Combining N-representability conditions on a budget: 10 electrons in 8 orbitals of diazomethane with its C–H5 bond stretched to 1.40 Å

Diazomethane (CH₂N₂, SMILES C=[N+]=[N-], with its heavy atoms numbered from the left), with its C–H5 bond stretched from 1.07 to 1.40 Å. Bond lengths in Å: C–N2 1.25; N2–N3 1.13; C–H4 1.07. We keep 10 electrons in 8 localized RHF/cc-pVDZ orbitals, and freeze the other 12. Filled in the mean field: 1 = σ(C–H4), 2 = sp(N3), 3 = π(N2–N3), 4 = π(C–N2), 5 = σ(C–H5). Empty: 6 = σ*(C–H5), 7 = π*(C–N2–N3), 8 = σ*(C–H4).

H = Σ h_pq E_pq + ½ Σ (pq|rs)(E_pq E_rs − δ_qr E_ps), where E_pq = a_p†a_q + b_p†b_q, and a and b annihilate up and down electrons. Our bounds are for this finite model, defined by these rounded integrals, with h_pq = h_qp, (pq|rs) = (qp|rs) = (rs|pq) and all others zero. Repulsion integrals under 12 were replaced by their mean field. All energies are in millihartree.
h11 = −3738, h22 = −3689, h33 = −3629, h44 = −3596, h55 = −3395, h66 = −2874, h77 = −3353, h88 = −2786, h12 = −7, h15 = −120, h16 = −31, h18 = −410, h25 = −6, h34 = −117, h37 = 23, h47 = 21, h56 = −493, h58 = −47, h68 = −3
(11|11) = 704, (11|22) = 171, (11|33) = 222, (11|44) = 410, (11|55) = 368, (11|66) = 383, (11|77) = 347, (11|88) = 644, (22|22) = 768, (22|33) = 554, (22|44) = 240, (22|55) = 169, (22|66) = 165, (22|77) = 390, (22|88) = 168, (33|33) = 577, (33|44) = 325, (33|55) = 215, (33|66) = 214, (33|77) = 453, (33|88) = 219, (44|44) = 498, (44|55) = 374, (44|66) = 380, (44|77) = 454, (44|88) = 402, (55|55) = 592, (55|66) = 570, (55|77) = 320, (55|88) = 370, (66|66) = 595, (66|77) = 325, (66|88) = 385, (77|77) = 505, (77|88) = 341, (88|88) = 645
(14|14) = 26, (15|15) = 14, (16|16) = 19, (17|17) = 19, (18|18) = 150, (23|23) = 68, (27|27) = 36, (34|34) = 31, (37|37) = 117, (45|45) = 20, (46|46) = 14, (47|47) = 121, (48|48) = 15, (56|56) = 156, (57|57) = 14, (58|58) = 17, (67|67) = 12, (68|68) = 19, (78|78) = 13
(11|16) = −16, (11|18) = 16, (11|34) = −28, (11|37) = −71, (11|47) = 96, (11|56) = 104, (11|58) = 32, (22|18) = 16, (22|37) = 164, (22|47) = −79, (22|56) = 21, (33|18) = 27, (33|34) = 34, (33|37) = 92, (33|47) = −98, (33|56) = 34, (33|68) = −14, (44|18) = 83, (44|34) = 19, (44|37) = −92, (44|56) = 96, (44|68) = −24, (55|15) = 26, (55|16) = 30, (55|18) = 79, (55|34) = −22, (55|37) = −61, (55|47) = 78, (55|56) = 12, (66|15) = 20, (66|16) = 25, (66|18) = 88, (66|34) = −21, (66|37) = −65, (66|47) = 79, (66|58) = −12, (77|18) = 68, (77|34) = 38, (77|37) = −34, (77|47) = −61, (77|56) = 78, (77|68) = −20, (88|16) = −15, (88|34) = −25, (88|37) = −70, (88|47) = 90, (88|56) = 107, (88|58) = 26
(14|17) = 22, (14|48) = 17, (14|78) = 15, (15|16) = 15, (15|18) = 17, (15|47) = 13, (15|56) = 12, (16|68) = 13, (17|48) = 14, (17|78) = 14, (18|37) = −20, (18|47) = 31, (18|56) = 40, (18|58) = −12, (18|68) = −14, (23|27) = 48, (34|37) = −23, (34|47) = −55, (37|56) = −22, (45|46) = 15, (45|57) = 16, (45|67) = 13, (46|57) = 12, (46|67) = 12, (47|56) = 32, (48|78) = 13, (56|68) = −12, (57|67) = 12, (58|68) = 15

What is the best lower bound on the energy E of the lowest singlet that we can find, if the conditions that we add to P, Q and G may cost 4000 in all? The variational 2-RDM (two-electron reduced density matrix) lower bound, or bootstrap, is a semidefinite program. Its unknowns are the one- and two-body moments (expectation values), and it minimizes ⟨H⟩ under conditions that the true state meets. The moments that it finds, the minimizer, need not be those of any state. They can be taken real, and averaged over spin rotations and the changes of orbitals' signs that leave H unchanged. We start with the sum rules ⟨N⟩ = 10, ⟨E_pq N⟩ = 10⟨E_pq⟩ and ⟨S²⟩ = 0, and with ⟨O†O⟩ ≥ 0 for every O that removes two electrons (the P condition), adds two (Q) or moves one (G).

For orbital 1, say, α1 = a1†a1, β1 = b1†b1, α1′ = 1 − α1, n1 = E11, m1 = 2 − n1, S1 is its spin, and z1, s1 and d1 project on zero, single and double occupation. A configuration lists the number of electrons in each orbital. The upper bound comes from a trial state, here the lowest singlet eigenvector, at −21153.362. Its main configurations, with their weights rounded down, are 22222000 93.8%, 22220200 1.7%, 22202020 1.5%, 22022020 1.1%, 02222002 0.61%, 22211110 0.21%. Numbers are computed in floating point unless they are called proved. Proved bounds are rounded outwards. Unproved energies and gains can be off by 1 in their last digit, as we round them so that they add up. Working uses the printed numbers, an expectation value given without working uses the unrounded moments, and a 0 may be a small number rounded.

P, Q and G give −21158.053, which leaves a gap of 4.691. We show a few of the moments, rounded, in units of 10⁻⁴. We mostly pick ones that differ a lot from the trial state's, or that a test below depends on.
moment | meaning | trial state | minimizer
d8 | σ*(C–H4) doubly occupied | 69 | 85
z5 | σ(C–H5) empty | 181 | 200
m4n7 | holes in π(C–N2) times electrons in π*(C–N2–N3) | 725 | 830
n6n7 | electrons in σ*(C–H5) times electrons in π*(C–N2–N3) | 59 | 203
n7n8 | electrons in π*(C–N2–N3) times electrons in σ*(C–H4) | 29 | 141
S1·S7 | spin correlation of σ(C–H4) and π*(C–N2–N3) | 2 | 16
E81² | a pair from σ(C–H4) to σ*(C–H4) | −1612 | −1705
Against the trial state, the minimizer changes the terms of H that move no electrons by +6.50. Among the others, it saves most on moving a pair from σ(C–H4) to σ*(C–H4) (−1.39), then a pair from σ(C–H5) to σ*(C–H5) (−1.37), then a pair from π(C–N2) to π*(C–N2–N3) (−1.33).
With K = n6 + n7 + n8 electrons excited, ⟨K(K − 1)⟩/⟨K⟩ would be 1 for double excitations alone. It is 1.07 in the trial state and 1.55 in the minimizer, whose excitations come in larger bunches.

Erdahl's T1 condition is ⟨O†O + OO†⟩ ≥ 0 for any sum O of products of three annihilators. The three-body terms cancel. T2 is like T1, but for products of a creator followed by two annihilators. The negative eigenvalues of the whole T1 matrix, over spin orbitals, add up to −860 in those units, with most weight on products of the orbitals 456 (9%), 467 (7%), 148 (7%) and 477 (6%). Those of T2 add up to −6089, led by 3†47 (3%), 4†47 (3%), 7†56 (2%) and 5†56 (2%).

To find the numbered tests, we scan thousands of simple inequalities at the minimizer, and pick a few that it breaks, favouring short ones with a large estimated gain.

(1) The spin of π*(C–N2–N3) can couple to σ(C–H4) only while that holds one electron, and S1·S7 is −¾ in a singlet and ¼ in a triplet. So S1·S7 ≤ ¼ s1.
⟨¼ s1 − S1·S7⟩ = ¼(17) − 16 = −11.75, which is impossible. The trial state gives 5.3.

(2) The spin of σ*(C–H4) can't pair fully with σ(C–H4) and π*(C–N2–N3) at once. They have spin j ≤ 1, and its product with a spin ½ is at least −(j + 1)/2. So S8·(S1 + S7) ≥ −s8.
⟨s8 + S1·S8 + S7·S8⟩ = 20 + (−12) + (−21) = −13, which is impossible. The trial state gives 5.8.

(3) This tests the amplitude for moving two electrons from π(C–N2) and σ*(C–H5) to σ(C–H5) and π*(C–N2–N3) with the T2 operators u = b5†a5a6, v = b5†a4a7 and w = b4†a5a7, writing (u,v) for ⟨u†v + vu†⟩.
(u,u) = ⟨α5β5′α6 + α5′β5α6′⟩ = ⟨½ m5 − z5 + ⅔ S5·S6⟩ = ½(432) − 200 + ⅔(−17) ≈ 4.7
(v,v) = ⟨α4β5′α7 + α4′β5α7′⟩ = ⟨½ m4 − ¼ m4m5 − ¼ m4n7 + ¼ m5n7 + ⅓ S4·S5 + ⅓ S4·S7 + ⅓ S5·S7⟩ = ½(424) − ¼(129) − ¼(830) + ¼(145) + ⅓(−15) + ⅓(−10) + ⅓(13) = 4.5
(w,w) = ⟨β4′α5α7 + β4α5′α7′⟩ = ⟨½ m5 − ¼ m4m5 + ¼ m4n7 − ¼ m5n7 + ⅓ S4·S5 + ⅓ S4·S7 + ⅓ S5·S7⟩ = ½(432) − ¼(129) + ¼(830) − ¼(145) + ⅓(−15) + ⅓(−10) + ⅓(13) = 351
(u,v) = ⟨a4†a7†a6a5⟩ = ⟨⅙ E45E76 − ⅙ E75E46⟩ = ⅙(−9) − ⅙(−6) = −0.5
(u,w) = ⟨−a7†b5†b4a6⟩ = ⟨−⅓ E54E76 − ⅙ E74E56⟩ = −⅓(−364) − ⅙(219) ≈ 85
(v,w) = ⟨−a5†b5†b4a4⟩ = ⟨−½ E54²⟩ = −½(77) = −38.5
For O = 4u − 2v − w, (O,O) = 16(4.7) + 4(4.5) + 351 − 16(−0.5) − 8(85) + 4(−38.5) ≈ −382, which is impossible. The trial state gives 100.

(4) An odd number of electrons in sp(N3), π(N2–N3) and π(C–N2) leaves a net spin. With Y = m2 + m3 + m4 − 2 n7 + 1 and T = S2 + S3 + S4, Y + 2Tz is odd, so its square is at least 1, and averaging over rotations gives 3Y² + 4T² ≥ 3.
⟨Y²⟩ = ⟨1 + 3 m2 + 3 m3 + 3 m4 + 2 z2 + 2 z3 + 2 z4 + 8 d7 + 2 m2m3 + 2 m2m4 − 4 m2n7 + 2 m3m4 − 4 m3n7 − 4 m4n7⟩ = 10000 + 3(6) + 3(305) + 3(424) + 2(3) + 2(131) + 2(187) + 8(326) + 2(0) + 2(1) − 4(12) + 2(70) − 4(590) − 4(830) = 9869
⟨T²⟩ = ⟨¾ s2 + ¾ s3 + ¾ s4 + 2 S2·S3 + 2 S2·S4 + 2 S3·S4⟩ = ¾(0) + ¾(43) + ¾(50) + 2(0) + 2(0) + 2(−20) = 29.75
⟨3Y² + 4T² − 3⟩ = 3(9869) + 4(29.75) − 30000 = −274, which is impossible. The trial state gives 56.

Braces limit O to some orbitals. Three sets in braces give the orbitals for each of O's three factors. Doublet or quartet limits O to that spin. We can ask that a few orbitals have a positive reduced density matrix, with only the electron numbers and spins that the other orbitals can complete. Its higher moments are new unknowns, shared with any other condition on those orbitals.
A condition's cost is its number of Lagrange multipliers: one for an equation or inequality, and r(r + 1)/2 for each spin block with r rows, which makes 6304 for P, Q and G. Its least eigenvalue is that of its matrix at the current minimizer, in the moments' units, with a row for each distinct product of operators. Its gain is the rise in the bound when we add it and solve again. A density matrix has a row for each allowed state. Higher moments are chosen to make the least eigenvalue as large as possible, even where kept conditions share them.
These are the candidates, each tried on its own. Some come from the tests. The others are of types drawn at random, with any orbitals picked from many choices for a large estimated gain, at this minimizer or at the one with another candidate added.
condition | cost | least eigenvalue | gain
(a) density matrix of {1,7} | 15 | −6.0 | 0.040
(b) (2) for every choice of orbitals | 168 | – | 0.058
(c) T1 on {1,3,4,7,8} | 875 | −24 | 0.797
(d) T1 on {1,2,3,4,7} | 875 | −23 | 0.323
(e) density matrix of {1,4,7,8} | 902 | −0.70 | 1.071
(f) T2 on {4,5,6,7}†{6,7}{4,5,6} | 1200 | −41 | 0.884
(g) quartet T1 | 1596 | −7.9 | 0.129
(h) doublet T1 on {1,5}{1,3,5,6,8}{4,5,6,7,8} | 1891 | −29 | 1.308

Do the gains add? We try some pairs.
conditions | cost | sum of their gains | gain together
(a) and (b) | 183 | 0.098 | 0.060
(a) and (g) | 1611 | 0.169 | 0.168
(a) and (h) | 1906 | 1.348 | 1.308
(b) and (c) | 1043 | 0.855 | 0.807
(b) and (e) | 1070 | 1.129 | 1.074
(b) and (g) | 1764 | 0.187 | 0.184
(c) and (d) | 1750 | 1.120 | 0.815
(c) and (h) | 2766 | 2.105 | 1.822
(d) and (h) | 2766 | 1.631 | 1.582
(e) and (h) | 2793 | 2.379 | 1.918
(f) and (g) | 2796 | 1.013 | 1.092
(g) and (h) | 3487 | 1.437 | 1.367
Of these pairs, (e) and (h) overlap most, by 0.461. (f) and (g) help each other most, by 0.079.

These are all the combinations that fit the budget and leave no room for another candidate.
conditions | cost | sum of their gains | gain together
(a), (b), (c), (d) and (e) | 2835 | 2.289 | 1.354
(a), (b), (c), (d) and (f) | 3133 | 2.102 | 1.700
(a), (b), (c), (d) and (g) | 3529 | 1.347 | 1.027
(a), (b), (c), (d) and (h) | 3824 | 2.526 | 1.911
(a), (b), (c), (e) and (f) | 3160 | 2.850 | 2.216
(a), (b), (c), (e) and (g) | 3556 | 2.095 | 1.449
(a), (b), (c), (e) and (h) | 3851 | 3.274 | 2.085
(a), (b), (c), (f) and (g) | 3854 | 1.908 | 1.880
(a), (b), (d), (e) and (f) | 3160 | 2.376 | 2.287
(a), (b), (d), (e) and (g) | 3556 | 1.621 | 1.485
(a), (b), (d), (e) and (h) | 3851 | 2.800 | 2.110
(a), (b), (d), (f) and (g) | 3854 | 1.434 | 1.372
(a), (b), (e), (f) and (g) | 3881 | 2.182 | 2.264
(a), (b), (f) and (h) | 3274 | 2.290 | 1.798
(a), (b), (g) and (h) | 3670 | 1.535 | 1.367
(a), (c), (d), (e) and (f) | 3867 | 3.115 | 2.291
(a), (c), (f) and (h) | 3981 | 3.029 | 2.325
(a), (d), (f) and (h) | 3981 | 2.555 | 2.144
(e), (f) and (h) | 3993 | 3.263 | 2.521
We keep (e), (f) and (h). Adding up the separate gains would have chosen (a), (b), (c), (e) and (h), and lost 0.436.

The gap is now 2.170. What is still wrong with the minimizer?
moment | meaning | trial state | minimizer
n6 | electrons in σ*(C–H5) | 407 | 459
m1n6 | holes in σ(C–H4) times electrons in σ*(C–H5) | 24 | 59
m5n6 | holes in σ(C–H5) times electrons in σ*(C–H5) | 763 | 816
n6n7 | electrons in σ*(C–H5) times electrons in π*(C–N2–N3) | 59 | 139
E64E75 | electrons from π(C–N2) to σ*(C–H5) and from σ(C–H5) to π*(C–N2–N3) | −287 | −468
Against the trial state, the minimizer changes the terms of H that move no electrons by +4.77. Among the others, it saves most on moving two electrons from π(C–N2) and σ(C–H5) to σ*(C–H5) and π*(C–N2–N3) (−0.74), then a pair from π(N2–N3) to π*(C–N2–N3) (−0.65), then a pair from σ(C–H5) to σ*(C–H5) (−0.62).
⟨K(K − 1)⟩/⟨K⟩ is 1.27, against 1.07 in the trial state.

The negative eigenvalues of T1 add up to −445, led by 168 (10%), 347 (8%), 148 (7%) and 477 (6%). Those of T2 add up to −2672, led by 3†47 (3%), 7†47 (2%), 4†37 (2%) and 7†56 (2%).

(5) This tests the amplitude for moving two electrons from π(C–N2) and σ*(C–H5) to σ(C–H5) and π*(C–N2–N3) with the T2 operators u = a7†a5a6, v = b4†a5b5 and w = b5†b4a5.
(u,u) = ⟨α5α6α7′ + α5′α6′α7⟩ = ⟨½ n6 − ¼ m5n6 + ¼ m5n7 − ¼ n6n7 + ⅓ S5·S6 − ⅓ S5·S7 − ⅓ S6·S7⟩ = ½(459) − ¼(816) + ¼(88) − ¼(139) + ⅓(−17) − ⅓(7) − ⅓(−22) ≈ 12.1
(v,v) = ⟨β4′α5β5 + β4α5′β5′⟩ = ⟨½ m4 + z5 − ½ m4m5⟩ = ½(411) + 189 − ½(68) = 360.5
(w,w) = ⟨β4α5β5′ + β4′α5′β5⟩ = ⟨½ m5 − z5 − ⅔ S4·S5⟩ = ½(429) − 189 − ⅔(−22) ≈ 40
(u,v) = ⟨a7†b5†b4a6⟩ = ⟨⅓ E54E76 + ⅙ E74E56⟩ = ⅓(−312) + ⅙(215) ≈ −68
(u,w) = ⟨−a7†b4†b5a6⟩ = ⟨−⅓ E45E76 − ⅙ E75E46⟩ = −⅓(−25) − ⅙(6) ≈ 7.3
(v,w) = 0
For O = 6u + v − w, (O,O) = 36(12.1) + 360.5 + 40 + 12(−68) − 12(7.3) − 2(0) = −67.5, which is impossible. The trial state gives 103.

(6) X = n6 + n8 − m1 − m5, the electrons in σ(C–H4), σ(C–H5), σ*(C–H5) and σ*(C–H4) less 4, takes integer values, so X² ≥ X.
⟨X⟩ = ⟨n6 + n8 − m1 − m5⟩ = 459 + 183 − 178 − 429 = 35
⟨X²⟩ = ⟨m1 + m5 + n6 + n8 + 2 z1 + 2 z5 + 2 d6 + 2 d8 + 2 m1m5 − 2 m1n6 − 2 m1n8 − 2 m5n6 − 2 m5n8 + 2 n6n8⟩ = 178 + 429 + 459 + 183 + 2(72) + 2(189) + 2(199) + 2(75) + 2(44) − 2(59) − 2(315) − 2(816) − 2(48) + 2(44) = 19
⟨½X(X − 1)⟩ = ½(19) − ½(35) = −8, which is impossible. The trial state gives 4.7.

T2′ extends T2 by letting each of its two squares add its own single annihilators, on any of the same orbitals, to O.
Leaving out each addition in turn would lose 0.724, 0.603 and 0.486. For comparison, P, Q and G would leave 1.209 with all of T1 at a cost of 15792, or 0.088 with all of T2′ at a cost of 164856.

For the conditions that we kept, the Lagrange multipliers write H as a constant plus terms with nonnegative expectation values (a sum-of-squares certificate, too long to print). Rounding them and the trial state, checking in exact arithmetic and rounding the result outwards proves −21155.533 ≤ E ≤ −21153.362.
Evaluating the certificate in the trial state shows where the remaining gap is, rounded so as to add up: 0.187 in P, 0.269 in Q, 0.892 in G, 0.234 in the density matrix of {1,4,7,8}, 0.250 in T2 on {4,5,6,7}†{6,7}{4,5,6} and 0.338 in doublet T1 on {1,5}{1,3,5,6,8}{4,5,6,7,8}.